Three strictly correlated dipoles in a row of two model atoms

On a continuous line, the density ρ is a sum of normalized peaks, with weights 2.5 for exp(−1.5|x|) and 0.5 for exp(−|x − 3|). Pairs at distance d repel with w = 1/d³. V is the least mean repulsion of any plan, a joint distribution of the three positions with density ρ.

Bounds on the repulsion are rounded outwards (lower ones down, upper ones up), but the terms of a sum to the nearest. Gaps come from the printed numbers.

Let N(x) be the mean number to the left of x. For falling, convex w, Seidl's plan is optimal (Colombo, De Pascale and Di Marino): draw t uniformly from (0, 1), and put the dipoles where N(x) = t, t + 1 and t + 2. It keeps the count in every interval as steady as whole numbers allow. Here the dipoles' territories meet at x = −0.16 and 0.58.

To bound its energy, cut t into K equal slices. Since w is convex, a pair's mean repulsion in a slice is at least w at its mean distance (Jensen), and at most the chord of w there, drawn across all distances that the positions' ranges allow (w at the least, if they are unbounded). For K = 5, with the chords from unrounded positions:
t | ranges of the positions | mean positions | repulsion ≥ | ≤
0 to 0.2 | −∞ to −1.23, −0.16 to −0.03, 0.58 to 0.89 | −1.907, −0.093, 0.724 | 0.168 + 0.055 + 1.834 ≥ 2.05 | 3.65
0.2 to 0.4 | −1.23 to −0.77, −0.03 to 0.08, 0.89 to 1.41 | −0.975, 0.021, 1.120 | 1.012 + 0.109 + 0.753 ≥ 1.87 | 2.90
0.4 to 0.6 | −0.77 to −0.50, 0.08 to 0.21, 1.41 to 2.38 | −0.6244, 0.1403, 1.8628 | 2.236 + 0.065 + 0.196 ≥ 2.49 | 3.72
0.6 to 0.8 | −0.50 to −0.31, 0.21 to 0.37, 2.38 to 3.27 | −0.3969, 0.2855, 2.8446 | 3.147 + 0.029 + 0.060 ≥ 3.23 | 4.72
0.8 to 1 | −0.31 to −0.16, 0.37 to 0.58, 3.27 to ∞ | −0.2278, 0.4703, 4.2551 | 2.939 + 0.011 + 0.018 ≥ 2.96 | 4.37

Averaging over the slices, with the last upper bound standing for V in gap/V:
K | V ≥ | V ≤ | gap/V | time
1 | 1.19 | no bound | – | <0.01 s
2 | 2.18 | 20.01 | 686% | <0.01 s
5 | 2.520 | 3.872 | 52% | 0.01 s
20 | 2.592 | 2.669 | 3.0% | 0.05 s
100 | 2.5974 | 2.6006 | 0.12% | 0.2 s
500 | 2.597654 | 2.597791 | 0.0053% | 1 s

The dual certificate is the Kantorovich potential u, whose slope at x is the leftward force from the other dipoles when one is at x. With u(−∞) = 0, uncertified and from unrounded positions:
x | ρ | N(x) | the others | u′ | u
−3 | 0.021 | 0.015 | −0.1, 0.6 | 0.06 | 0.06
−2.5 | 0.045 | 0.030 | −0.1, 0.6 | 0.13 | 0.11
−2 | 0.095 | 0.064 | −0.1, 0.7 | 0.30 | 0.21
−1.5 | 0.20 | 0.135 | −0.1, 0.8 | 0.83 | 0.46
−1 | 0.42 | 0.283 | 0.0, 1.1 | 3.03 | 1.29
−0.5 | 0.89 | 0.598 | 0.2, 2.4 | 12.10 | 4.68
0 | 1.9 | 1.262 | −1.1, 1.0 | 0.35 | 10.14
0.5 | 0.91 | 1.930 | −0.2, 4.3 | −12.17 | 4.83
1 | 0.45 | 2.255 | −1.1, 0.0 | −3.12 | 1.39
1.5 | 0.25 | 2.424 | −0.7, 0.1 | −0.88 | 0.53
2 | 0.19 | 2.530 | −0.6, 0.2 | −0.33 | 0.26
2.5 | 0.20 | 2.622 | −0.5, 0.2 | −0.15 | 0.14
3 | 0.27 | 2.736 | −0.4, 0.3 | −0.08 | 0.09
3.5 | 0.16 | 2.842 | −0.3, 0.4 | −0.05 | 0.06
4 | 0.097 | 2.905 | −0.2, 0.5 | −0.03 | 0.04
4.5 | 0.058 | 2.943 | −0.2, 0.5 | −0.02 | 0.03
5 | 0.035 | 2.965 | −0.2, 0.5 | −0.01 | 0.02
5.5 | 0.021 | 2.979 | −0.2, 0.6 | −0.01 | 0.01
6 | 0.013 | 2.987 | −0.2, 0.6 | −0.01 | 0.01

Moving the peaks, with their shapes fixed (K = 200):
centres | V ≥ | V ≤
0, 1.5 | 3.23850 | 3.23943
0, 2.25 | 2.80594 | 2.80678
0, 4.5 | 2.44712 | 2.44791
0, 6 | 2.41007 | 2.41086